Certifying the spin gap of m-xylylene in the Pariser–Parr–Pople model

The molecule is C₈H₈, with the SMILES [CH2]c1cccc([CH2])c1. Its eight carbons, numbered in that order, have one π orbital each, and the eight bonds are 1–2–…–7, 2–8 and 6–8. The Hamiltonian is H = −t Σ hᵢⱼ + U Σ nᵢ↑nᵢ↓ + Σ Vᵢⱼ(nᵢ − 1)(nⱼ − 1), where hᵢⱼ = Σσ (c†ᵢσ cⱼσ + h.c.) hops along a bond. Here t = 2.4 eV and U = 11.13 eV. The geometry is idealized as flat, with bonds of 1.4 Å, regular rings and radial bonds from the rings. The last sum has each pair of atoms once. At r Å apart, Vᵢⱼ is the Mataga–Nishimoto form U/(1 + Ur/14.4) rounded to 0.01 eV, which at the shortest distances gives 5.35 eV at 1.40 Å, 3.87 eV at 2.425 Å and 3.52 eV at 2.80 Å.

For eight π electrons in this finite lattice model, E(S) is the lowest energy with total spin S. Which spin lies lowest, and by how much?

Bounds are rounded outwards (lower ones down, upper ones up). Gaps and percentages come from the rounded numbers.

The Hückel levels are ±5.221, ±3.394, ±2.702 and 0 (twice) eV, so eight free electrons leave an open shell, with two in the two orbitals at 0 eV. That level is spanned by |1⟩ − |3⟩ + |5⟩ − |7⟩ and 2|1⟩ − |3⟩ + |5⟩ − |8⟩. Atoms 1, 3, 5, 7 and 8 form one sublattice, against three in the other, so Ovchinnikov's rule suggests S = 1. The table has the first four of the five possible spins.

S | multiplets | free electrons | E(S) ≤ (numerical eigenvector)
0 | 1,764 | −22.63 | −13.502
1 | 2,352 | −22.63 | −13.926
2 | 720 | −17.23 | −10.595
3 | 63 | −10.44 | −6.014

The trial states suggest Δ = E(0) − E(1) ≈ 0.424 eV, but a positive lower bound on Δ needs a lower bound on E(0) above −13.926 eV. We minimize ⟨H⟩ over moments for which ⟨A†B⟩ is a positive semidefinite matrix, and verify the dual solution in interval arithmetic. The sector enters as ⟨A†Z⟩ = 0 for Z = Σnᵢ − 8 and the total Sᶻ − S and S⁺, which annihilate a multiplet's top state. Moments are averaged over particle–hole conjugation and the symmetry (1↔7, 2↔6, 3↔5). Rung 0 draws A and B from 1, cᵢσ, nᵢ, nᵢ↑nᵢ↓, cᵢ↑cᵢ↓ and the spins Sᵢ, and each later rung adds a family, all together with adjoints, spin-rotated images and i ↔ j.

rung | added | moments | seconds | E(0) ≥ | E(1) ≥ | Δ ≥ | Δ ≤
0 | – | 77 and 135 | 0.1 | −22.635 | −22.635 | −8.709 | 9.133
1 | nᵢ↓cᵢ↑ on the 8 atoms | 98 and 180 | 0.1 | −16.574 | −15.822 | −2.648 | 2.320
2 | c†c and cc on all 28 pairs (the D, Q and G conditions) | 383 and 942 | 3.6 | −14.159 | −14.181 | −0.233 | 0.679
3 | Sᶻᵢcⱼ↑ + S⁻ᵢcⱼ↓ on the 8 bonds | 435 and 1044 | 4.6 | −14.107 | −14.163 | −0.181 | 0.661
4 | nᵢcⱼ↑ on the 8 bonds | 523 and 1228 | 5.9 | −14.064 | −14.141 | −0.138 | 0.639
5 | c†ⱼ↓cᵢ↑cᵢ↓ on the 8 bonds | 647 and 1484 | 6.1 | −14.013 | −14.118 | −0.087 | 0.616
6 | Sᶻᵢcₖ↑ + S⁻ᵢcₖ↓ on the 10 pairs i, k two bonds apart | 845 and 1948 | 11 | −13.906 | −14.084 | 0.020 | 0.582

Rung 6 is the first to prove Δ > 0, and the last bracket is 133% as wide as the expected gap. For the other spins, rung 1 without the condition on S⁺ gives E(S) ≥ −12.322 eV for all S ≥ 2. So the ground state is a triplet, as the sublattice count suggested, and these bounds put every other spin at least 0.020 eV higher. Here the sectors are small enough for verified Cholesky factorizations of H − E. With the numerical eigenvectors they give −13.5023 ≤ E(0) ≤ −13.5022 eV and −13.9266 ≤ E(1) ≤ −13.9265 eV, so 0.4242 ≤ Δ ≤ 0.4244 eV. The differences of each rung's two lower bounds, −0.752, 0.022, 0.056, 0.077, 0.105 and 0.178 eV from rung 1 on, are only estimates, and rung 1 has the sign opposite to the trial states'.

Fixing Sᶻ = 0 alone could never prove this order, since the triplet has such a component too. At rung 6 the bound with no condition on the spin is −14.188 eV, against −13.906 eV for S = 0.

Some uncertified moments at rung 6, beside the symmetry-averaged trial states', are:

moment | S = 0, optimum | S = 0, trial | S = 1, optimum | S = 1, trial
⟨Sᶻ₁⟩ | 0.000 | 0.000 | 0.358 | 0.358
⟨Sᶻ₂⟩ | 0.000 | 0.000 | −0.089 | −0.097
⟨Sᶻ₃⟩ | 0.000 | 0.000 | 0.166 | 0.173
⟨Sᶻ₄⟩ | 0.000 | 0.000 | −0.073 | −0.083
⟨Sᶻ₈⟩ | 0.000 | 0.000 | 0.203 | 0.214
⟨h₁₂⟩ | 0.883 | 0.740 | 1.034 | 1.049
⟨h₂₃⟩ | 1.042 | 1.132 | 0.980 | 0.974
⟨h₂₈⟩ | 1.050 | 1.128 | 1.038 | 1.038
⟨h₃₄⟩ | 1.200 | 1.220 | 1.205 | 1.214
electrons per orbital at −3.394 | 1.851 | 1.850 | 1.881 | 1.885
electrons per orbital at −2.702 | 1.851 | 1.864 | 1.862 | 1.868
electrons per orbital at 0.000 | 1.000 | 1.000 | 1.000 | 1.000
electrons per orbital at 2.702 | 0.149 | 0.136 | 0.138 | 0.132

For the plain Hubbard model on the same graph, in units of t, the first rungs give these lower bounds on Δ.

model | E(1) ≤ | E(0) ≤ | difference | rung 1 | rung 2 | rung 3 | rung 4 | rung 5 | rung 6
Hubbard, U = 1t | −7.791 | −7.699 | 0.092 | −0.268 | 0.040 | 0.058 | 0.059 | 0.067 | 0.079
Hubbard, U = 2t | −6.413 | −6.272 | 0.141 | −0.516 | −0.051 | −0.004 | −0.002 | 0.017 | 0.065
Hubbard, U = 4t | −4.420 | −4.236 | 0.184 | −0.845 | −0.287 | −0.154 | −0.132 | −0.101 | −0.048